The one-dimensional soft-Coulomb model of H₂

Two electrons on a continuous line repel by w(r) = 1/√(r² + 0.5625), in atomic units. Fixed nuclei of charges 1 and 1 at x = −3 and 3 attract each with v(x) = −1/√((x + 3)² + 0.5625) − 1/√((x − 3)² + 0.5625). E is the lowest singlet. Nuclear repulsion is not included.

Bounds, including those on v, orbital energies and Onsager's cost, are rounded outwards (lower ones down, upper ones up). Gaps come from the printed numbers.

Cutting the line at ±10 with Neumann conditions can only lower E, and v ≥ −0.219 outside. With one or two electrons out there, their repulsion dropped and the rest bounded as below, the energy is at least −1.029 − 0.219 = −1.248 or −2 × 0.219 = −0.438. So a lower bound for |x| < 10 holds on the whole line, up to −1.248.

At the nuclei, v(3) = −1/√36.5625 − 4/3 = −1.499. Inside the cuts, orbitals 1 to 4 have energies of at least −1.029, −1.013, −0.547, −0.404. Dropping w gives E ≥ −2 × 1.029 = −2.058.

Onsager: w is positive definite, so the two electrons with countercharges 0.7 and 0.7 at −3 and 3 have energy ≥ 0, self-terms included. In place of their repulsion, v becomes −0.3/√((x + 3)² + 0.5625) − 0.3/√((x − 3)² + 0.5625), at a cost of ½(2 + 0.7² + 0.7²)w(0) + 0.49w(6) ≤ 2.068. The new levels inside the cuts give E ≥ −2 × 0.268 − 2.068 = −2.604, worse than dropping w.

A preliminary trial state gives E ≤ −1.86. Bazley's inequality w ≥ P[P(w + c)⁻¹P]⁻¹P − c holds for any projection P and shift c > 0. If P keeps the orbital products with energy under the cutoff −1.86 + c, all others stay at or above −1.86, and a finite matrix gives the bound. For the orbitals (1,1) alone, ⟨w⟩ ≈ 0.522 would become 1/1.510 − 0.3 ≈ 0.362 at c = 0.3. The cutoff −1.56 keeps (1,1), (1,2), (1,3) and (2,2), where 1/(w + 0.3) ≈ [[1.510, 0, −0.073, −0.583], [0, 0.932, 0, 0], [−0.073, 0, 1.487, 0.181], [−0.583, 0, 0.181, 1.516]]. From unrounded entries and orbital energies, H becomes [[−1.579, 0, 0.002, 0.299], [0, −1.267, 0, 0], [0.002, 0, −1.193, −0.081], [0.299, 0, −0.081, −1.540]], which gives −1.864. The final trial state's main configurations in the first eight orbitals have these uncertified weights.
orbitals | energy | in that matrix's lowest state | in the final trial state
(1,1) | −2 × 1.029 = −2.058 | 0.5206 | 0.5194
(2,2) | −2 × 1.013 = −2.026 | 0.4722 | 0.4726
(1,3) | −1.029 − 0.547 = −1.576 | 0.0072 | 0.0069
(2,4) | −1.013 − 0.404 = −1.417 | left out | 0.0009
all others | – | under 0.0005 | 0.0002

Rayleigh–Ritz with walls at ±10 gives upper bounds, and gaps are relative to w's effect, 0.195.
c | cutoff | Neumann states | lower | upper | gap | time
0.3 | −1.56 | 4 | −1.8637 | −1.8622 | 0.77% | 20 ms
0.7 | −1.16 | 11 | −1.86331 | −1.86308 | 0.12% | 20 ms
1.5 | −0.36 | 36 | −1.8632804 | −1.8632729 | 0.0038% | 30 ms
Neumann cuts at ±5 give −1.938 inside and −1.652 outside, and walls there give −1.785. Neumann cuts at ±7 give −1.865 inside and −1.375 outside, and walls there give −1.861. Altogether −1.8632804 ≤ E ≤ −1.8632729.

Moving the two nuclei gives:
distance | nuclear repulsion | that plus E
5 | w(5) = 0.1978 | [−1.69794, −1.69793]
5.5 | w(5.5) = 0.1802 | [−1.69781, −1.69780]
6 | w(6) = 0.16537965 | [−1.6979008, −1.6978932]
6.5 | w(6.5) = 0.1528 | [−1.69803, −1.69802]
7.5 | w(7.5) = 0.1327 | [−1.69822, −1.69821]